A one-dimensional cluster A₅B with contact forces

The real line holds five bosons A of mass 1 and one particle B of mass 9. H = Σpᵢ²/2mᵢ + Σgᵢⱼδ(xᵢ − xⱼ) over 15 pairs (ħ = 1), where g(AA) = −1 and g(AB) = −2. Is A₅B stable, and where is the bottom E of its spectrum?

Decimal bounds, including those on the margin of stability, are rounded outwards (lower ones down, upper ones up). Percentages come from the printed bounds.

A pair of reduced mass μ has the cusp exp(−κ|x|), with κ = −μg: κ(AA) = 1 × 1/2 = 1/2 and κ(AB) = 2 × 9/10 = 9/5. So A₂ is bound at −½ × 1/2 × 1 = −1/4 and AB is bound at −½ × 9/5 × 2 = −9/5.

Hall–Post: the internal kinetic energy is the sum of the pairs' relative ones with weights (mᵢ + mⱼ)/14, and each weight divides that pair's energy. That gives E ≥ −10 × (1/4)/(1/7) − 5 × (9/5)/(5/7) = −301/10 = −30.1000.

Barta: E is at least the least Hψ/ψ of any positive ψ. The product ψ of the 15 cusps cancels every δ, and decays in each gap at the rate a = Σκ of the pairs spanning it. With vᵢ = −∂ᵢ ln ψ/mᵢ, the three orderings up to reflection have
ordering | a | v | Hψ/ψ = −Σ½mv² | probability
AAAAAB | 19/5, 33/5, 42/5, 46/5, 9 | −19/5, −14/5, −9/5, −4/5, 1/5, 1 | −361/50 − 98/25 − 81/50 − 8/25 − 1/50 − 9/2 = −88/5 | 209/1394
AAAABA | 19/5, 33/5, 42/5, 46/5, 19/5 | −19/5, −14/5, −9/5, −4/5, 3/5, 19/5 | −361/50 − 98/25 − 81/50 − 8/25 − 81/50 − 361/50 = −548/25 | 495/1394
AAABAA | 19/5, 33/5, 42/5, 33/5, 19/5 | −19/5, −14/5, −9/5, 1/5, 14/5, 19/5 | −361/50 − 98/25 − 81/50 − 9/50 − 98/25 − 361/50 = −602/25 | 345/697
The least value, in AAABAA, proves E ≥ −602/25 = −24.0800. The probabilities go as 1/Πa, and averaging gives E ≤ −916/41 ≤ −22.3414.

The v need not be a gradient. Squaring ∂ᵢ + mᵢvᵢ proves E ≥ −max Σ½mv² whenever the separation speeds of two neighbours, before and after their exchange, add up to at least −2g: 2 for AA and 4 for AB. The optimum rounds to this, with v reversed and negated in mirror images.
ordering | v | Σ½mv²
AAAAAB | −4.12, −3.12, −2.12, −1.12, −0.12, 1.18 | 22.5018
AAAABA | −3.94, −2.94, −1.94, −0.94, 0.71, 3.41 | 22.4897
AAABAA | −3.76, −2.76, −1.76, 0.24, 2.59, 3.59 | 22.4837
In AAABAA, for instance, AA has 2 × 1 = 2, AB has 2 + 2 = 4 with AABAAA and BA has 2.35 + 1.65 = 4 with AAAABA. Hence E ≥ −22.5018.

For an upper bound, let the rate in a gap depend freely on the two groups that it separates: a = 3.7 for A–A₄B, 9.7 for B–A₅, 6.5 for A₂–A₃B, 9.5 for AB–A₄ and 8.4 for A₃–A₂B.
ordering | probability | v | Σ½mv² | contacts Σga
AAAAAB | 0.1342 | −3.7, −2.8, −1.9, −1.1, −0.2, 97/90 | 18.42 | −3.7 − 6.5 − 8.4 − 9.5 − 19.4 = −47.5
AAAABA | 0.3517 | −3.7, −2.8, −1.9, −1.1, 29/45, 3.7 | 21.89 | −3.7 − 6.5 − 8.4 − 19 − 7.4 = −45
AAABAA | 0.5141 | −3.7, −2.8, −1.9, 19/90, 2.8, 3.7 | 23.54 | −3.7 − 6.5 − 16.8 − 13 − 3.7 = −43.7
The unrounded entries give E ≤ −22.3968, and sums of 3, 8 and 24 such functions, which lack in–out correlation between identical particles, give −22.4010, −22.4055 and −22.4081 (0.94 s).

Against E ≤ −22.4081, relative gaps are 34% for Hall–Post, 7.5% for Barta and 0.36% for the unrounded v, whose bound is −22.4877 (10 ms). Uncertified, the optimum's multipliers (and the trial state) give probability 0.545 (0.517) to AAABAA, 0.344 (0.352) to AAAABA and 0.111 (0.131) to AAAAAB, while ⟨δ⟩ is 1.78 (1.75) for AA and 2.72 (2.73) for AB.

The same bound on the fragments gives thresholds of at least −14.7942 for A + A₄B, at least −9.1982 for A₂ + A₃B, at least −5.6999 for A₃ + A₂B, −5 for B + A₅ and −43/10 for AB + A₄. So A₅B is stable, by at least 7.6139, or about 34% of |E|.